Critical couplings of the finite-range well 1 − r⁴, from Birman–Schwinger traces

In the continuum in three dimensions, H = −∇² − g v(r) (ħ = 1, mass ½), with v(r) = 1 − r⁴ for r < 1 and v = 0 beyond. Bound states with ℓ = 0 appear at couplings g₁ < g₂ < …. Bound the first two from the sums Tₙ = Σⱼ gⱼ⁻ⁿ, then repeat for ℓ = 1 and for ℓ = 2.

Bounds are rounded outwards (lower ones down, upper ones up). Percentages come from the printed numbers.

At zero energy the radial function is f, with f″ + 2f′/r = −g v f and f(0) = 1. It joins 1/r at r = 1 when the Jost function D(g) = f(1) + f′(1) vanishes. In f = Σ(−g)ⁿfₙ, with f₀ = 1, the step from v fₙ to fₙ₊₁ turns r^p into r^(p+2)/((p + 2)(p + 3)). With D = Σ(−g)ⁿdₙ, so that dₙ₊₁ = ∫₀¹ r v fₙ dr:

v f₀ = 1 − r⁴
f₁ = r²/6 − r⁶/42
d₁ = 1/2 − 1/6 = 1/3 ≈ 0.3333333
v f₁ = r²/6 − 4r⁶/21 + r¹⁰/42
f₂ = r⁴/120 − r⁸/378 + r¹²/6552
d₂ = 1/24 − 1/42 + 1/504 = 5/252 ≈ 0.01984127
v f₂ = r⁴/120 − 83r⁸/7560 + 55r¹²/19656 − r¹⁶/6552
f₃ = r⁶/5040 − 83r¹⁰/831600 + 11r¹⁴/825552 − r¹⁸/2240784
d₃ = 1/720 − 83/75600 + 55/275184 − 1/117936 = 2489/5159700 ≈ 0.0004823924
d₄ ≈ 6.350707×10⁻⁶, d₅ ≈ 5.236706×10⁻⁸

Decimals are shown rounded, and later steps use unrounded values. D is the determinant Π(1 − g/gⱼ) of a positive kernel, so T₁ = d₁, T₂ = d₁T₁ − 2d₂, and so on by Newton's identities:

T₂ = 1/9 − 5/126 = 1/14 ≈ 0.07142857
T₃ = 1/42 − 5/756 + 2489/1719900 = 2672/143325 ≈ 0.01864294
T₄ = 2672/429975 − 5/3528 + 2489/15479100 − 164363/6470263800 = 531907/107837730 ≈ 0.004932476
T₅ ≈ 0.001306860

Positivity means Tₙ^(−1/n) < g₁ < Tₙ₋₁/Tₙ. By Bonferroni's inequalities, the first zero of D cut off at order n is a lower bound for odd n and an upper one for even n. A validated node count gives 3.77360362 < g₁ < 3.77360363, and brackets give each printed bound's relative error, from the middle of that interval.

n | Tₙ^(−1/n) | Tₙ₋₁/Tₙ | zero at order n
1 | 3.00 (21%) | none | 3.00 (21%)
2 | 3.741 (0.86%) | 4.67 (24%) | 3.92 (3.9%)
3 | 3.7713 (0.061%) | 3.832 (1.5%) | 3.7674 (0.16%)
4 | 3.77340 (0.0054%) | 3.7797 (0.16%) | 3.77380 (0.0052%)
5 | 3.773585 (0.00049%) | 3.77430 (0.018%) | 3.7735994 (0.00011%)

Four traces also define a 2×2 Ritz problem, (T₁ − gT₂)(T₃ − gT₄) = (T₂ − gT₃)², or g² − 65.65086g + 233.6548 = 0. Its roots G₁ ≈ 3.776264 and G₂ ≈ 61.875 give g₁ ≤ 3.7763, 2.3 times closer than T₃/T₄, and g₂ ≤ 61.9. Taking G₂⁻⁴ ≈ 6.82×10⁻⁸ out of T₄ raises that trace's bound from 3.773407 to g₁ ≥ 3.773420, which removes 6.6% of its error. Taking G₁⁻² ≈ 0.0701254 out of T₂ gives g₂ ≥ 27.7, which is 12% below the node count's g₂ ≈ 31.602.

For ℓ = 1, the divisor is (p + 2)(p + 5) and D = f(1) + f′(1)/3:
v f₀ = 1 − r⁴
f₁ = r²/10 − r⁶/54
d₁ = 1/6 − 1/18 = 1/9 ≈ 0.1111111
v f₁ = r²/10 − 16r⁶/135 + r¹⁰/54
f₂ = r⁴/280 − 2r⁸/1485 + r¹²/9720
d₂ = 1/120 − 2/405 + 1/1944 = 19/4860 ≈ 0.003909465
v f₂ = r⁴/280 − 409r⁸/83160 + 31r¹²/21384 − r¹⁶/9720
f₃ = r⁶/15120 − 409r¹⁰/10810800 + 31r¹⁴/5089392 − r¹⁸/3674160
d₃ = 1/5040 − 409/2494800 + 31/898128 − 1/524880 = 3389/50519700 ≈ 0.00006708274
d₄ ≈ 6.804749×10⁻⁷
T₂ = 1/81 − 19/2430 = 11/2430 ≈ 0.004526749
T₃ = 11/21870 − 19/43740 + 3389/16839900 = 1136/4209975 ≈ 0.0002698353
T₄ = 1136/37889775 − 209/11809800 + 3389/454677300 − 547013/200967366600 ≈ 0.00001701628
Then g² − 158.6846g + 2250.314 = 0, so 15.570 ≤ g₁ ≤ 15.75 and, from T₂, 45.0 ≤ g₂ ≤ 143.0.

For ℓ = 2, the divisor is (p + 2)(p + 7) and D = f(1) + f′(1)/5:
v f₀ = 1 − r⁴
f₁ = r²/14 − r⁶/66
d₁ = 1/10 − 1/30 = 1/15 ≈ 0.06666667
v f₁ = r²/14 − 20r⁶/231 + r¹⁰/66
f₂ = r⁴/504 − 5r⁸/6006 + r¹²/13464
d₂ = 1/280 − 1/462 + 1/3960 = 23/13860 ≈ 0.001659452
v f₂ = r⁴/504 − 29r⁸/10296 + 101r¹²/111384 − r¹⁶/13464
f₃ = r⁶/33264 − 29r¹⁰/1544400 + 101r¹⁴/29628144 − r¹⁸/5574096
d₃ = 1/15120 − 29/514800 + 101/7796880 − 1/1211760 = 21163/964863900 ≈ 0.00002193366
d₄ ≈ 1.805047×10⁻⁷
T₂ = 1/225 − 23/6930 = 13/11550 ≈ 0.001125541
T₃ = 13/173250 − 23/207900 + 21163/321621300 = 368/12182625 ≈ 0.00003020695
T₄ ≈ 2.0137970×10⁻⁶ − 1.8677811×10⁻⁶ + 1.4622442×10⁻⁶ − 7.220189×10⁻⁷ ≈ 8.862412×10⁻⁷
Then g² − 294.9592g + 8783.476 = 0, so 32.59 ≤ g₁ ≤ 33.61 and, from T₂, 64.5 ≤ g₂ ≤ 262.

In these two cases node counts give g₁ ≈ 15.593 and 32.765, and g₂ ≈ 57.027 and 87.527, so g₂/g₁ goes from 8.37 to 3.66 and 2.67. Bargmann's 1/T₁ now falls short of g₁ by 42% and 54%, and T₂^(−1/2) by 4.7% and 9.0%. These intervals don't order the second ℓ = 0 level and the first ℓ = 2 level, which the node count puts at g ≈ 31.602 and 32.765.